Ground-state phase diagram of the lattice gas on the Shastry–Sutherland lattice

The infinite Shastry–Sutherland lattice has sites (1,−2), (−2,−1), (2,1), (−1,2), repeated with periods (6,0) and (0,6), with metric R² = x² + y². Each site has an occupation n = 0 or 1, and H = Σ V nᵢnⱼ + Σ W nᵢnⱼnₖ − Σ μ nᵢ, counting each pair once, with couplings labelled by symmetry class. W acts on every image of the triangle (4,−1), (2,1), (−1,2) (2 per site).

class | R² | example | pairs per site
1 | 8 | (4,−1) to (2,1) | 1/2
2 | 10 | (2,1) to (−1,2) | 2

Bound the ground-state energy per site, E₀, for all real V₁, V₂, W and μ.

With spatial averages θ = ⟨n⟩, P = ⟨nᵢnⱼ⟩ and T = ⟨nᵢnⱼnₖ⟩, the energy per site is E = −μθ + (1/2)V₁P₁ + 2V₂P₂ + 2WT. An inequality that holds in every state of a small cluster can be averaged over all the cluster's symmetry images. That makes it a linear constraint on these moments in any configuration, periodic or not. Below, a, b, c, … are the values on a cluster's sites, in order, and brackets give the classes of their pairs.

On the pair a (2,1), b (−1,2) [in class 2], L₁ = ⟨(1−a)(1−b)⟩ = 1 − 2θ + P₂ ≥ 0.
On (4,−1), (2,1) [in class 1], L₂ = ⟨(1−a)(1−b)⟩ = 1 − 2θ + P₁ ≥ 0.
On the triangle a (4,−1), b (2,1), c (−1,2) [bc in class 2; abc in T], L₃ = ⟨bc(1−a)⟩ = P₂ − T ≥ 0.
On (4,−1), (2,1), (−1,2) [ab in class 1; abc in T], L₄ = ⟨ab(1−c)⟩ = P₁ − T ≥ 0.
On (4,−1), (2,1), (−1,2) [ab in class 1; bc in 2; abc in T], L₅ = ⟨b(1−a)(1−c)⟩ = θ − P₁ − P₂ + T ≥ 0.
On (2,1), (−1,2), (1,4) [bc in 1; ab, ac in 2], the integer N = b+c−a has ⟨N⟩ = θ and ⟨N²⟩ = 3θ + 2P₁ − 4P₂, so N(N−1) ≥ 0 gives L₆ = θ + P₁ − 2P₂ ≥ 0.
On the sites of L₆, (a+b+c−1)(a+b+c−2) ≥ 0 gives L₇ = 1 − 3θ + P₁ + 2P₂ ≥ 0.
On a (4,−1), b (2,1), c (−1,2), d (1,4) [ab, cd in 1; bc, bd in 2; abc, abd in T], L₈ = ⟨acd + b(1−a)(1−c)(1−d) + cd(1−a)(1−b)⟩ = θ − 2P₂ + 2T ≥ 0.
On a (4,−1), b (2,1), c (−1,2), d (1,4) [ab, cd in class 1; abc, abd in T], L₉ = ⟨abcd + a(1−b)(1−c)(1−d) + (1−a)(1−c)(1−d)⟩ = 1 − 2θ + 2T ≥ 0.
On the sites of L₈, L₁₀ = ⟨a(1−c)(1−d) + bcd(1−a) + (1−a)(1−b)(1−c)(1−d)⟩ = 1 − 3θ + 2P₁ + 2P₂ − 2T ≥ 0.
On a (1,−2), b (−2,−1), c (−4,1), d (2,1), e (−1,2), f (1,4), add these lines, whose means follow the arrows:
  −(a + b + c + f) − 2(d + e) → −8θ
  bc + ef → 2P₁
  ab + ad + be + ce + de + df → 6P₂
  −(abc + bef) → −2T
Over 2⁶ states the least sum is −3, so L₁₁ = 3 − 8θ + 2P₁ + 6P₂ − 2T ≥ 0.
On a (−1,−4), b (1,−2), c (−2,−1), d (4,−1), e (−4,1), f (2,1), g (−1,2), k (1,4), add:
  b + c + f + g − (a + d + e + k) → 0
  −4(ab + ce + df + gk) → −16P₁
  −(bc + bf + cg + fg) − 4(ac + bd + eg + fk) → −20P₂
  af + be + ck + dg − (ad + ae + dk + ek) → 0, in a further class 5, with R² = 34
  7(abd + ace + dfk + egk) + 4(abf + bce + cgk + dfg) → 44T
Over 2⁸ states the least sum is −8, so L₁₂ = 2 − 4P₁ − 5P₂ + 11T ≥ 0.
On the sites of L₁₂, add:
  b + c + f + g − (a + d + e + k) → 0
  −3(ab + ce + df + gk) → −12P₁
  −(bc + bf + cg + fg) − 5(ac + bd + eg + fk) → −24P₂
  af + be + ck + dg − (ad + ae + dk + ek) → 0, in class 5
  8(abd + ace + dfk + egk) + 4(abf + bce + cgk + dfg) → 48T
Over 2⁸ states the least sum is −8, so L₁₃ = 2 − 3P₁ − 6P₂ + 12T ≥ 0.
On a (4,−7), b (2,−5), c (−1,−4), d (5,−4), e (1,−2), f (7,−2), g (−2,−1), k (4,−1), l (10,−1), m (−4,1), o (2,1), p (8,1), r (−1,2), s (5,2), t (1,4), u (7,4), v (4,5), w (2,7), add:
  d + f + r + t − 2(c + e + s + u) → −4θ
  −(ab + gm + lp + vw) − 2(df + rt) − 4ko → −12P₁
  −(ad + bd + fl + fp + gr + mr + tv + tw) − 2(dk + fk + or + ot) → −16P₂
  3(dko + fko + kor + kot) + 2(abc + abe + bdf + cek + ceo + cgm + dfp + egm + grt + ksu + lps + lpu + osu + rtv + svw + uvw) + adf + dfl + mrt + rtw → 48T
Over 2¹⁸ states the least sum is −8, so L₁₄ = 2 − θ − 3P₁ − 4P₂ + 12T ≥ 0.
On the sites of L₁₄, add:
  d + f + r + t − (a + b + g + l + m + p + v + w) − 2(c + e + s + u) → −12θ
  −4(df + ko + rt) → −12P₁
  −(ad + bd + fl + fp + gr + mr + tv + tw) − 2(dk + fk + or + ot) → −16P₂
  3(dko + fko + kor + kot) + 2(abc + abe + adf + bdf + cek + ceo + cgm + dfl + dfp + egm + grt + ksu + lps + lpu + mrt + osu + rtv + rtw + svw + uvw) → 52T
Over 2¹⁸ states the least sum is −12, so L₁₅ = 3 − 3θ − 3P₁ − 4P₂ + 13T ≥ 0.

These, with the obvious T ≥ 0, enclose a polytope with 14 vertices. As E is linear, its least value at a vertex bounds E₀ from below.

vertex | k with Lₖ = 0 | θ | P₁ | P₂ | T | E
I | 1, 2, 3, 4, 5, 6, 10 | 1 | 1 | 1 | 1 | (V₁ + 4V₂ + 4W − 2μ)/2
II | 1, 2, 5, 9 | 3/4 | 1/2 | 1/2 | 1/4 | (V₁ + 4V₂ + 2W − 3μ)/4
III | 1, 3, 5, 7, 9, 11, 12, 14, 15 | 1/2 | 1/2 | 0 | 0 | (V₁ − 2μ)/4
IV | 2, 4, 6, 7, 8, 9, 10 | 1/2 | 0 | 1/4 | 0 | (V₂ − μ)/2
V | 3, 4, 5, 6, 8 | 0 | 0 | 0 | 0 | 0
VI | 3, 7, 10, 11 | 1/2 | 1/4 | 1/8 | 1/8 | (V₁ + 2V₂ + 2W − 4μ)/8
VII | 1, 3, 10, 11 | 2/3 | 1/2 | 1/3 | 1/3 | (3V₁ + 8V₂ + 8W − 8μ)/12
VIII | 2, 5, 6, 8, 9, 12, 13 | 2/3 | 1/3 | 1/2 | 1/6 | (V₁ + 6V₂ + 2W − 4μ)/6
IX | 1, 2, 7, 9, 10, 11 | 2/3 | 1/3 | 1/3 | 1/6 | (V₁ + 4V₂ + 2W − 4μ)/6
X | 8, 9, 13, 14, 15 | 1/2 | 1/6 | 1/4 | 0 | (V₁ + 6V₂ − 6μ)/12
XI | 3, 4, 7, 10 | 1/3 | 0 | 0 | 0 | −μ/3
XII | 5, 8, 12, 13, 14 | 4/9 | 2/9 | 2/9 | 0 | (V₁ + 4V₂ − 4μ)/9
XIII | 9, 12, 13, 15 | 13/24 | 1/4 | 7/24 | 1/24 | (3V₁ + 14V₂ + 2W − 13μ)/24
XIV | 12, 13, 14, 15 | 26/51 | 4/17 | 13/51 | 1/51 | (6V₁ + 26V₂ + 2W − 26μ)/51

Periodic structures realize these:
I: the full lattice.
II: vacancies only where x + y ≡ 2 mod 3 (4-site cell).
III: particles only where x ≡ 0 mod 2 (4-site cell).
IV: particles only where x ≡ 1 mod 3 (4-site cell).
V: the empty lattice.
VI: particles only where y ≡ 1, 5, 8, 10 mod 12 (8-site cell).
VII: vacancies only where x − y ≡ 0, 1, 8 mod 9 (12-site cell).
VIII: vacancies only where y ≡ 1, 2 mod 9 (12-site cell).
IX: vacancies only where y ≡ 1, 5 mod 9 (12-site cell).
X: particles only at (1,−2), (2,1), (−1,2), (1,4), (−2,5), (1,10), with periods (6,6), (−6,12) (12-site cell).
XI: particles only where y ≡ 1, 5 mod 9 (12-site cell).
XII: particles only at (−2,−7), (10,−7), (8,−5), (−7,−4), (1,−2), (4,−1), (−4,1), (2,1), (−7,2), (5,2), (−5,4), (10,5), (2,7), (−1,8), (1,10), (7,10), with periods (18,0), (0,18) (36-site cell).

No structure was found for XIII or XIV, so the bounds do not meet everywhere. At μ = 1, V₁ = −3, V₂ = −1, W = 3, for example, XIV and III give −64/51 ≤ E₀ ≤ −5/4, a gap of 0.18% of the range of the realized vertices' energies, −5/4 to 3/2. A realized vertex is a ground state wherever no adjacent vertex (in brackets) is lower, for example:
X: V₁ ≥ 3V₂ (III), V₁ ≤ 0 (IV), V₁ + 6V₂ + 4W ≥ 2μ (VIII), V₁ + 2μ ≥ 2V₂ (XII), V₁ + 2V₂ + 2W ≥ μ (XIII), 7V₁ + 2V₂ + 8W ≥ 2μ (XIV).
XI: 3V₁ + 12V₂ + 12W ≥ 4μ (I), 3V₁ ≥ 2μ (III), 3V₂ ≥ μ (IV), μ ≥ 0 (V), 3V₁ + 6V₂ + 6W ≥ 4μ (VI).
XII: 5V₁ ≥ 16V₂ + 2μ (III), 4μ ≥ V₁ + 4V₂ (V), V₁ + 10V₂ + 6W ≥ 4μ (VIII), 2V₂ ≥ V₁ + 2μ (X), V₁ + 10V₂ + 6W ≥ 10μ (XIV).

The last table starts from the box in which each moment has its own range, and admits the Lₖ by cluster size. It counts the region's vertices and those that a structure realizes. The searches whose results were kept took 2 s.

inequalities | vertices | realized | relative volume
none | 16 | 2 | 216
up to 2 sites | 16 | 2 | 144
up to 3 sites | 8 | 5 | 1.15
up to 4 sites | 10 | 8 | 1.005
up to 6 sites | 11 | 10 | 1.001
up to 8 sites | 13 | 12 | 1.0001
up to 18 sites | 14 | 12 | 1.0000